Casimir bounds for Fe₉ as a 9-site fragment of the body-centred cubic lattice

Sites 1, 2, 3, 4, 6, 7, 8, 9 are Fe³⁺ (s = 5/2); site 5 is Fe²⁺ (s = 2). H = Σ J Sᵢ·Sⱼ over 12 bonds (model values, cm⁻¹):
J = 20 on 1–2, 1–3, 2–4, 3–4, 6–7, 6–8, 7–9, 8–9
J = 6 on 2–5, 3–5, 5–7, 5–8
Bound E₀, the lowest of its 8,398,080 energies, by splitting H into solvable pieces.

Bounds are rounded outwards (lower ones down, upper ones up). Gaps, the slack and its shares come from the printed numbers.

If H is a sum of pieces, E₀ is at least the sum of their lowest eigenvalues. S(A) sums the spins on the sites A, so S(A)² = Σ s(s+1) + 2Σ Sᵢ·Sⱼ. Two such spins of sizes a and b, coupled to c (written a ⊗ b → c), have S(A)·S(B) = [c(c+1) − a(a+1) − b(b+1)]/2. Images are under the 32 symmetries generated by (7 8), (6 9), (2 3), (1 4) and (1 6)(2 7)(3 8)(4 9).

Minimizing each bond, E₀ ≥ −8×20×(5/2)×(5/2 + 1) − 4×6×2×(5/2 + 1) = −1568. That would need S₅·S(2,3,7,8) = −4×7 = −28, below its minimum −22.

A star is a site with some of its neighbours. A linear program shares the couplings among stars:
  6 S₂·S(1,4,5) ≥ −6×(5/2)×(7 + 1) = −120; likewise S₃·S(1,4,5), S₇·S(5,6,9) and S₈·S(5,6,9)
  14 S₁·S(2,3) ≥ −14×(5/2)×(5 + 1) = −210; likewise S₄·S(2,3), S₆·S(7,8) and S₉·S(7,8)
Pairs in several pieces get their full J: 14 + 6 = 20 on 1–2 (and pairs equivalent by symmetry). So E₀ ≥ −4×120 − 4×210 = −1320. Bicliques such as S(2,3)·S(1,4,5) gain nothing.

Any state's mean energy bounds E₀ from above. A collinear state with 2, 3, 7, 8 down satisfies every bond and gives −8×125 − 4×30 = −1120. In a coupled state Sᵢ acts as gᵢS(A) (projection theorem), with g = 1 at first. Joining A to B adds the energy K times the product S(A)·S(B), where K = Σ J gᵢgⱼ over the bonds between them:
  Align S(1,4) to 5: g = 1/2.
  Align S(2,3) to 5: g = 1/2.
  Align S(5,6,9) to 7: g = 2/7 for s = 2 and 5/14 for s = 5/2.
  Align S(7,8) to 5: g = 1/2.
  S(5,6,9) with S(7,8), 7 ⊗ 5 → 2: product (6 − 56 − 30)/2 = −40, K = 2×6×(2/7)×(1/2) + 4×20×(5/14)×(1/2) = 16, energy −640; g scales by (56 − 40)/6 = 8/3 and −5/3.
  S(1,4) with S(5…9), 5 ⊗ 2 → 7: product (56 − 30 − 6)/2 = 10, K = 0, energy 0; g scales by (30 + 10)/56 = 5/7 and 2/7.
  S(1,4…9) with S(2,3), 7 ⊗ 5 → 2: product (6 − 56 − 30)/2 = −40, K = 4×20×(5/14)×(1/2) + 2×6×(32/147)×(1/2) = 764/49, energy −30560/49.
So E₀ ≤ −640 − 30560/49 = −61920/49, with S = 2.

method | certified E₀ | relative gap to −1288.7
12 bonds | ≥ −1568.0 | 22%
+ 31 stars | ≥ −1320.0 | 2.4%
+ 8 bicliques | ≥ −1320.0 | 2.4%
+ mixtures of S(A)², S(B)², S(A)·S(B) (0.1 s) | ≥ −1320.0 | 2.4%
SDP, ⟨O†O⟩ ≥ 0 for O linear in the spins (8 moments, <0.1 s) | ≥ −1573.9 | 22%
SDP, O quadratic (89 moments, <0.1 s) | ≥ −1290.4 | 0.13%
collinear | ≤ −1120.0 | 13%
coupled | ≤ −1263.6 | 1.9%
matrix-product state (29 multiplets kept, S = 2, 1 s) | ≤ −1288.7 | 0

Uncertified ⟨Sᵢ·Sⱼ⟩, averaged over images, in the matrix-product state (coupled state in brackets): −7.34 (−7.14) on 1–2, −4.79 (−5.03) on 2–5. The last split's slack, −1288.7 + 1320 = 31.3, divides among its pieces by how far their means in that state (from unrounded correlations) exceed their minima:
piece | mean | minimum | share with images
14 S₁·S(2,3) | −205.43 | −210 | 58%
6 S₂·S(1,4,5) | −116.75 | −120 | 42%